LiH₄⁶⁺ as a trigonal bipyramid: a lower bound from the local energy, built term by term

An electron moves around these fixed nuclei, with positions (x, y, z) in bohr:
  1: charge 3 at (0.056, 0, 0)
  2: charge 1 at (−0.463, 0.3, 0)
  3: charge 1 at (−0.463, −0.3, 0)
  4: charge 1 at (−0.29, 0, 0.492)
  5: charge 1 at (−0.29, 0, −0.492)
E is the ground-state energy. In atomic units, without the constant repulsion between the nuclei, H = −∇²/2 + V, where V is the sum over the nuclei of −(charge)/(distance from the nucleus). Write Δ for ∇².
A variational calculation with many Gaussians gives E ≈ −11.287 (computed). The task is to prove a lower bound without a basis set.

Terms that are alike share a coefficient, and are written as sums:
  Σ is over all the nuclei
  Σ_A is over nucleus 1
  Σ_B is over nuclei 2 and 3
  Σ_C is over nuclei 4 and 5
  Σ_K is over the pairs (1, 2) and (1, 3), 0.60 apart
  Σ_L is over the pairs (1, 4) and (1, 5), 0.60 apart
  Σ_M is over the pair (2, 3), 0.60 apart
  Σ_N is over the pairs (2, 4), (2, 5), (3, 4) and (3, 5), 0.60 apart
  Σ_U is over the triples (1, 2, 4), (1, 2, 5), (1, 3, 4) and (1, 3, 5)
Inside a sum, a, b and d are the electron's distances from the first, second and third nucleus. So |∇a| = 1 and Δa = 2/a, and c = ∇a·∇b is the cosine of the angle between the directions to the two nuclei. Also r² = x² + y² + z².

The local energy of φ = exp(−S) is
  W = Hφ/φ = V + ΔS/2 − |∇S|²/2.
For any state ψ, integration by parts gives ⟨ψ|H − W|ψ⟩ = ∫|∇ψ − ψ∇φ/φ|²/2 ≥ 0, so E ≥ inf W (Barta's inequality). Here S must be finite inside the region. It may have cusps, but no kink across a surface, which would add a delta function to W. W is concave in the coefficients of S, so optimizing them is a convex problem with one constraint for each configuration, and only a few constraints are active. Adding a multiple of f to S changes W at the rate Δf/2 − ∇S·∇f. It can raise the best bound by at most its coefficient times the sum of these rates, weighted by the active constraints' Lagrange multipliers. Limits are for ε → 0⁺. Where W diverges, the constraint is that its leading coefficient is not negative, and the rates are those of that coefficient. The rates use the printed coefficients. Multipliers and optimized values are only computed. The multipliers add up to 1, apart from those where W diverges, and negligible ones are left out. “Proved” means that W ≥ the bound was verified for all configurations by interval arithmetic on boxes, with 1/r as a coordinate far away, and with each pole bounded through its coefficient. Proved bounds are rounded down, and the gaps and their percentages come from the bounds and E as printed.

Start with S = α Σ_A(a) + β Σ_B(a) + γ Σ_C(a), a product of orbitals on all the nuclei. W's poles at the nuclei must not be negative, so α ≥ 3, β ≥ 1 and γ ≥ 1. But far away all the ∇a are parallel, so |∇S|² tends to at least 49, and the best bound is only −49/2. S needs each cusp only near its own nucleus.

Each new term comes from a scan of simple ones, with additive constants sized from the variational calculation. Every candidate in turn is added, with all the coefficients roughly optimized, and one is picked by how close its bound comes to the computed E, with a penalty for a long formula. The other candidates shown are sampled afterwards, favouring those that gain, but leaving out any that beat it or nearly tie. Pairs of the candidates shown are tried too, though some may be skipped. A pair is kept only if it looks clearly better than those tried that include the term picked and have no tiny coefficient. The search also tries dropping a term that it added earlier, or changing any additive constant in it. These tries are reported only when they are adopted.

Round 1. About 350 candidates are tried for a term δf, including these:
  f = ln(5 Σ_A(exp(−3a)) + Σ_B(exp(−3a)) + Σ_C(exp(−3a))).
  f = 1/(0.05 + r²), Δf = 8r²/(0.05 + r²)³ − 6/(0.05 + r²)².
  f = Σ_U(ln(a + b + d)).
  f = 1/(0.5 + r²), Δf = 8r²/(0.5 + r²)³ − 6/(0.5 + r²)².
  f = ln(10 Σ_A(exp(−1.5a)) + Σ_B(exp(−1.5a)) + Σ_C(exp(−1.5a))).
With all the coefficients optimized again:
  f | best δ | bound
  ln(5 Σ_A(exp(−3a)) + Σ_B(exp(−3a)) + Σ_C(exp(−3a))) | −0.83 | −11.72
  1/(0.05 + r²) | no gain (meaning under about 1% of what is left to gain)
  Σ_U(ln(a + b + d)) | 0.13 | −19.60
  1/(0.5 + r²) | no gain
  ln(10 Σ_A(exp(−1.5a)) + Σ_B(exp(−1.5a)) + Σ_C(exp(−1.5a))) | −4.2 | −11.56
Keep ln(10 Σ_A(exp(−1.5a)) + Σ_B(exp(−1.5a)) + Σ_C(exp(−1.5a))), so that S = α Σ_A(a) + β Σ_B(a) + γ Σ_C(a) + δ ln(10 Σ_A(exp(−1.5a)) + Σ_B(exp(−1.5a)) + Σ_C(exp(−1.5a))).
With δ = −4.15, γ = 0.006, β = 0.058 and α = −2.21, E ≥ −11.58 is proved, which leaves a gap of 0.29 to the computed E.
At the optimum, the active constraints are:
  (1) (−0.08, 0.28, 0.15), 0.35 from nucleus 1: multiplier 0.67
  (2) (0.25, 0, 0), 0.19 from nucleus 1: multiplier 0.18
  (3) (−0.42, 0.43, 0), 0.14 from nucleus 2: multiplier 0.09
  (4) (−0.24, 0, 0.57), 0.093 from nucleus 4: multiplier 0.06

Round 2. About 340 candidates are tried for a term ηf, including these:
  f = x²y²/(0.5 + r²)², Δf = 2x²/(0.5 + r²)² + 2y²/(0.5 + r²)² − 44x²y²/(0.5 + r²)³ + 24r²x²y²/(0.5 + r²)⁴.
  f = ln(Σ_A(exp(−6a)) + Σ_B(exp(−6a)) + 0.5 Σ_C(exp(−6a))).
  f = Σ_K(ln(0.05 + ab)), Δf = Σ_K(2a/(b(0.05 + ab)) + 2b/(a(0.05 + ab)) + 2c/(0.05 + ab) − a²/(0.05 + ab)² − b²/(0.05 + ab)² − 2abc/(0.05 + ab)²).
  f = Σ_K((a − b)⁴), Δf = Σ_K(8(a − b)³/a − 8(a − b)³/b + 24(1 − c)(a − b)²).
  f = Σ_L((a − b)²), Δf = Σ_L(12 − 4a/b − 4b/a − 4c).
  f = √(0.5 + r²), Δf = 3/√(0.5 + r²) − r²/((0.5 + r²)√(0.5 + r²)).
  f = Σ_L(1/(a² + b²)), Δf = Σ_L(−12/(a² + b²)² + 8a²/(a² + b²)³ + 8b²/(a² + b²)³ + 16abc/(a² + b²)³).
With all the coefficients optimized again:
  f | rates at (1), (2), (3), (4) | weighted sum | best η | bound
  x²y²/(0.5 + r²)² | 0.16, 0.20, −0.91, 0.074 | 0.066 | no gain
  ln(Σ_A(exp(−6a)) + Σ_B(exp(−6a)) + 0.5 Σ_C(exp(−6a))) | 6.5, −4.8, −23, −36 | −0.74 | no gain
  Σ_K(ln(0.05 + ab)) | −4.6, −9.0, 4.3, −12 | −5.0 | −0.0073 | −11.535
  Σ_K((a − b)⁴) | 0.60, −4.9, −1.3, 0.015 | −0.60 | no gain
  Σ_L((a − b)²) | 2.6, −4.9, 1.8, −10 | 0.42 | 0.022 | −11.560
  √(0.5 + r²) | 0.56, 0.60, −0.66, −0.85 | 0.37 | 0.43 | −11.462
  Σ_L(1/(a² + b²)) | 15, 32, 20, 24 | 19 | 0.00074 | −11.554
Keep √(0.5 + r²), so that S = α Σ_A(a) + β Σ_B(a) + γ Σ_C(a) + δ ln(10 Σ_A(exp(−1.5a)) + Σ_B(exp(−1.5a)) + Σ_C(exp(−1.5a))) + η√(0.5 + r²).
With η = 0.4, δ = −4.51, γ = −0.05, β = 0.037 and α = −2.794, E ≥ −11.465 is proved, which leaves a gap of 0.18.
At the optimum, the active constraints are:
  (1) (−0.11, 0.22, 0.24), 0.37 from nucleus 1: multiplier 0.4
  (2) (−0.39, 0.56, 0), 0.27 from nucleus 2: multiplier 0.37
  (3) (−0.21, 0, 0.15), 0.31 from nucleus 1: multiplier 0.11
  (4) (0.14, 0, 0), 0.084 from nucleus 1: multiplier 0.09
  (5) (−0.19, 0, 0.64), 0.18 from nucleus 4: multiplier 0.03

Round 3. About 320 candidates are tried for a term ζf, including these:
  f = Σ_K(b/(0.5 + a)), Δf = Σ_K(2/(b(0.5 + a)) − 2b/(a(0.5 + a)²) − 2c/(0.5 + a)² + 2b/(0.5 + a)³).
  f = Σ_L((a − b)⁴), Δf = Σ_L(8(a − b)³/a − 8(a − b)³/b + 24(1 − c)(a − b)²).
  f = Σ_N(ln(a² + b²)), Δf = Σ_N(12/(a² + b²) − 4a²/(a² + b²)² − 4b²/(a² + b²)² − 8abc/(a² + b²)²).
  f = x/√(0.5 + r²), Δf = 3r²x/((0.5 + r²)²√(0.5 + r²)) − 5x/((0.5 + r²)√(0.5 + r²)).
With all the coefficients optimized again:
  f | rates at (1), (2), (3), (4), (5) | weighted sum | best ζ | bound
  Σ_K(b/(0.5 + a)) | 2.5, −0.058, 7.8, −37, −1.1 | −1.5 | −0.013 | −11.453
  Σ_L((a − b)⁴) | 0.34, 0.011, 0.75, −11, −1.1 | −0.80 | −0.014 | −11.454
  Σ_N(ln(a² + b²)) | 7.3, −20, 46, −23, −21 | −2.1 | −0.0018 | −11.460
  x/√(0.5 + r²) | 0.63, 0.87, 2.8, −6.0, −0.25 | 0.33 | 0.17 | −11.427
Keep x/√(0.5 + r²), so that S = α Σ_A(a) + β Σ_B(a) + γ Σ_C(a) + δ ln(10 Σ_A(exp(−1.5a)) + Σ_B(exp(−1.5a)) + Σ_C(exp(−1.5a))) + η√(0.5 + r²) + ζx/√(0.5 + r²).
With ζ = 0.17, η = 0.93, δ = −4.9, γ = −0.14, β = −0.091 and α = −3.316, E ≥ −11.431 is proved, which leaves a gap of 0.14.
At the optimum, the active constraints are:
  (1) (−0.11, 0, 0.68), 0.26 from nucleus 4: multiplier 0.44
  (2) (−0.27, 0, 0), 0.33 from nucleus 1: multiplier 0.36
  (3) (0.19, 0, 0), 0.13 from nucleus 1: multiplier 0.16
  (4) (−0.35, 0.59, 0), 0.31 from nucleus 2: multiplier 0.04

Round 4. About 310 candidates are tried for a term κf, including these:
  f = x²y²/(0.05 + r²)³, Δf = 2x²/(0.05 + r²)³ + 2y²/(0.05 + r²)³ − 66x²y²/(0.05 + r²)⁴ + 48r²x²y²/(0.05 + r²)⁵.
  f = ln(Σ(1/(0.2 + a)²)), for which, with m for the sum, ∇m = Σ((−2/(0.2 + a)³)∇a), Δm = Σ(6/(0.2 + a)⁴ − 4/(a(0.2 + a)³)) and Δf = Δm/m − |∇m|²/m².
  f = Σ_M(ln(a² + b²)), Δf = Σ_M(12/(a² + b²) − 4a²/(a² + b²)² − 4b²/(a² + b²)² − 8abc/(a² + b²)²).
  f = 1/Σ(1/(0.2 + a)), for which, with m for the sum, ∇m = Σ((−1/(0.2 + a)²)∇a), Δm = Σ(2/(0.2 + a)³ − 2/(a(0.2 + a)²)) and Δf = 2|∇m|²/m³ − Δm/m².
  f = x²/(0.05 + r²), Δf = 2/(0.05 + r²) − 14x²/(0.05 + r²)² + 8r²x²/(0.05 + r²)³.
With all the coefficients optimized again:
  f | rates at (1), (2), (3), (4) | weighted sum | best κ | bound
  x²y²/(0.05 + r²)³ | 0.084, 39, 57, 0.069 | 23 | 0.00055 | −11.418
  ln(Σ(1/(0.2 + a)²)) | 4.5, −0.18, −3.8, 5.3 | 1.5 | 0.0035 | −11.423
  Σ_M(ln(a² + b²)) | −6.3, 24, −7.3, −6.0 | 4.5 | 0.0059 | −11.414
  1/Σ(1/(0.2 + a)) | −0.246, 0.189, 0.245, −0.297 | −0.013 | no gain
  x²/(0.05 + r²) | 2.2, −17, −24, 1.4 | −8.9 | −0.0052 | −11.396
Keep x²/(0.05 + r²), so that S = α Σ_A(a) + β Σ_B(a) + γ Σ_C(a) + δ ln(10 Σ_A(exp(−1.5a)) + Σ_B(exp(−1.5a)) + Σ_C(exp(−1.5a))) + η√(0.5 + r²) + ζx/√(0.5 + r²) + κx²/(0.05 + r²).
With κ = −0.005, ζ = 0.22, η = 1.04, δ = −5, γ = −0.159, β = −0.132 and α = −3.448, E ≥ −11.399 is proved, which leaves a gap of 0.11.
At the optimum, the active constraints are:
  (1) (−0.28, 0.47, 0), 0.25 from nucleus 2: multiplier 0.46
  (2) (−0.145, 0.033, 0.231), 0.30 from nucleus 4: multiplier 0.3
  (3) (0.46, 0, 0), 0.40 from nucleus 1: multiplier 0.12
  (4) (−0.06, 0, 0.62), 0.26 from nucleus 4: multiplier 0.09
  (5) (0.094, 0, 0), 0.038 from nucleus 1: multiplier 0.03

Round 5. About 290 candidates are tried for a term νf, including these:
  f = z²/√(0.5 + r²), Δf = −7z²/((0.5 + r²)√(0.5 + r²)) + 3r²z²/((0.5 + r²)²√(0.5 + r²)) + 2/√(0.5 + r²).
  f = Σ_K((a − b)³), Δf = Σ_K(−6a²/b + 30a + 6b²/a − 30b − 12ac + 12bc).
  f = ln(Σ_A(exp(−3a)) + Σ_B(exp(−3a)) + 0.7 Σ_C(exp(−3a))).
  f = ln(Σ_A(exp(−4a)) + Σ_B(exp(−4a)) + 0.7 Σ_C(exp(−4a))).
  f = Σ_N(ln(0.05 + ab)), Δf = Σ_N(2a/(b(0.05 + ab)) + 2b/(a(0.05 + ab)) + 2c/(0.05 + ab) − a²/(0.05 + ab)² − b²/(0.05 + ab)² − 2abc/(0.05 + ab)²).
With all the coefficients optimized again:
  f | rates at (1), (2), (3), (4), (5) | weighted sum | best ν | bound
  z²/√(0.5 + r²) | 1.1, −0.30, 1.2, −4.0, 1.4 | 0.24 | no gain
  Σ_K((a − b)³) | 0.23, −2.5, 2.1, −0.64, 51 | 1.1 | 0.0098 | −11.391
  ln(Σ_A(exp(−3a)) + Σ_B(exp(−3a)) + 0.7 Σ_C(exp(−3a))) | 0.047, −2.6, 6.6, 2.3, −41 | −0.99 | −0.082 | −11.352
  ln(Σ_A(exp(−4a)) + Σ_B(exp(−4a)) + 0.7 Σ_C(exp(−4a))) | −0.85, −1.9, 8.3, 1.9, −66 | −1.8 | −0.044 | −11.359
  Σ_N(ln(0.05 + ab)) | −7.3, 23, −25, −16, −21 | −1.5 | −0.0038 | −11.391
Keep ln(Σ_A(exp(−3a)) + Σ_B(exp(−3a)) + 0.7 Σ_C(exp(−3a))), so that S = α Σ_A(a) + β Σ_B(a) + γ Σ_C(a) + δ ln(10 Σ_A(exp(−1.5a)) + Σ_B(exp(−1.5a)) + Σ_C(exp(−1.5a))) + η√(0.5 + r²) + ζx/√(0.5 + r²) + κx²/(0.05 + r²) + ν ln(Σ_A(exp(−3a)) + Σ_B(exp(−3a)) + 0.7 Σ_C(exp(−3a))).
With ν = −0.08, κ = −0.01, ζ = 0.23, η = 1.05, δ = −4.22, γ = −0.127, β = −0.1316 and α = −2.595, E ≥ −11.356 is proved, which leaves a gap of 0.069.
At the optimum, the active constraints are:
  (1) (0.03, 0.1, 0.19), 0.22 from nucleus 1: multiplier 0.311
  (2) (−0.38, 0, 0.08), 0.32 from nuclei 2 and 3: multiplier 0.25
  (3) (−0.2, 0, 0.73), 0.25 from nucleus 4: multiplier 0.22
  (4) (0.36, 0, 0.34), 0.46 from nucleus 1: multiplier 0.16
  (5) (−0.45, 0.5, 0), 0.20 from nucleus 2: multiplier 0.05
  (6) (0.08, 0, 0), 0.024 from nucleus 1: multiplier 0.009

Round 6. About 240 candidates are tried for a term τf, including these:
  f = Σ_K((a − b)²/(a + b)²), Δf = Σ_K(4(a − b)/(a(a + b)²) − 4(a − b)/(b(a + b)²) + 4(1 − c)/(a + b)² − 4(a − b)²/(a(a + b)³) − 4(a − b)²/(b(a + b)³) + 12(1 + c)(a − b)²/(a + b)⁴).
  f = x²y²/(0.05 + r²)³.
  f = Σ_N(ab/(0.1 + a + b)), Δf = Σ_N(2a/(b(0.1 + a + b)) + 2b/(a(0.1 + a + b)) + 2c/(0.1 + a + b) − 2a(2 + c)/(0.1 + a + b)² − 2b(2 + c)/(0.1 + a + b)² + 4ab(1 + c)/(0.1 + a + b)³).
  f = Σ_N(1/(0.2 + ab)), Δf = Σ_N(−2a/(b(0.2 + ab)²) − 2b/(a(0.2 + ab)²) − 2c/(0.2 + ab)² + 2a²/(0.2 + ab)³ + 2b²/(0.2 + ab)³ + 4abc/(0.2 + ab)³).
  f = ln(Σ(1/(0.2 + a)⁴)), for which, with m for the sum, ∇m = Σ((−4/(0.2 + a)⁵)∇a), Δm = Σ(20/(0.2 + a)⁶ − 8/(a(0.2 + a)⁵)) and Δf = Δm/m − |∇m|²/m².
  f = z²/√(0.05 + r²), Δf = −7z²/((0.05 + r²)√(0.05 + r²)) + 3r²z²/((0.05 + r²)²√(0.05 + r²)) + 2/√(0.05 + r²).
  f = Σ_U(1/(a + b + d)).
With all the coefficients optimized again:
  f | rates at (1), (2), (3), (4), (5), (6) | weighted sum | best τ | bound
  Σ_K((a − b)²/(a + b)²) | 4.1, 5.4, 0.47, 2.4, 0.47, −370 | −0.19 | no gain
  x²y²/(0.05 + r²)³ | 9.5, 18, 0.17, 5.0, −2.3, 36 | 8.5 | 0.00065 | −11.349
  Σ_N(ab/(0.1 + a + b)) | 0.90, 3.7, −3.2, −4.5, −0.77, −3.0 | −0.28 | −0.070 | −11.342
  Σ_N(1/(0.2 + ab)) | 3.8, −40, 37, 24, 24, 34 | 4.7 | 0.0021 | −11.345
  ln(Σ(1/(0.2 + a)⁴)) | 9.1, 12, 10, 16, −0.072, −620 | 5.0 | 0.00084 | −11.350
  z²/√(0.05 + r²) | −2.6, 1.9, −5.2, −1.6, 1.4, 4.2 | −1.6 | −0.0040 | −11.349
  Σ_U(1/(a + b + d)) | −0.50, −8.3, 7.8, 7.7, 7.9, −76 | 0.43 | no gain
Keep Σ_N(ab/(0.1 + a + b)), so that S = α Σ_A(a) + β Σ_B(a) + γ Σ_C(a) + δ ln(10 Σ_A(exp(−1.5a)) + Σ_B(exp(−1.5a)) + Σ_C(exp(−1.5a))) + η√(0.5 + r²) + ζx/√(0.5 + r²) + κx²/(0.05 + r²) + ν ln(Σ_A(exp(−3a)) + Σ_B(exp(−3a)) + 0.7 Σ_C(exp(−3a))) + τ Σ_N(ab/(0.1 + a + b)).
With τ = −0.07, ν = −0.13, κ = −0.005, ζ = 0.18, η = 0.98, δ = −3.96, γ = −0.073, β = −0.0745 and α = −2.357, E ≥ −11.344 is proved, which leaves a gap of 0.057.

In all, S = −2.357 Σ_A(a) − 0.0745 Σ_B(a) − 0.073 Σ_C(a) − 3.96 ln(10 Σ_A(exp(−1.5a)) + Σ_B(exp(−1.5a)) + Σ_C(exp(−1.5a))) + 0.98√(0.5 + r²) + 0.18x/√(0.5 + r²) − 0.005x²/(0.05 + r²) − 0.13 ln(Σ_A(exp(−3a)) + Σ_B(exp(−3a)) + 0.7 Σ_C(exp(−3a))) − 0.07 Σ_N(ab/(0.1 + a + b))
gives E ≥ −11.344. The gap is 0.51% of the binding energy, −E.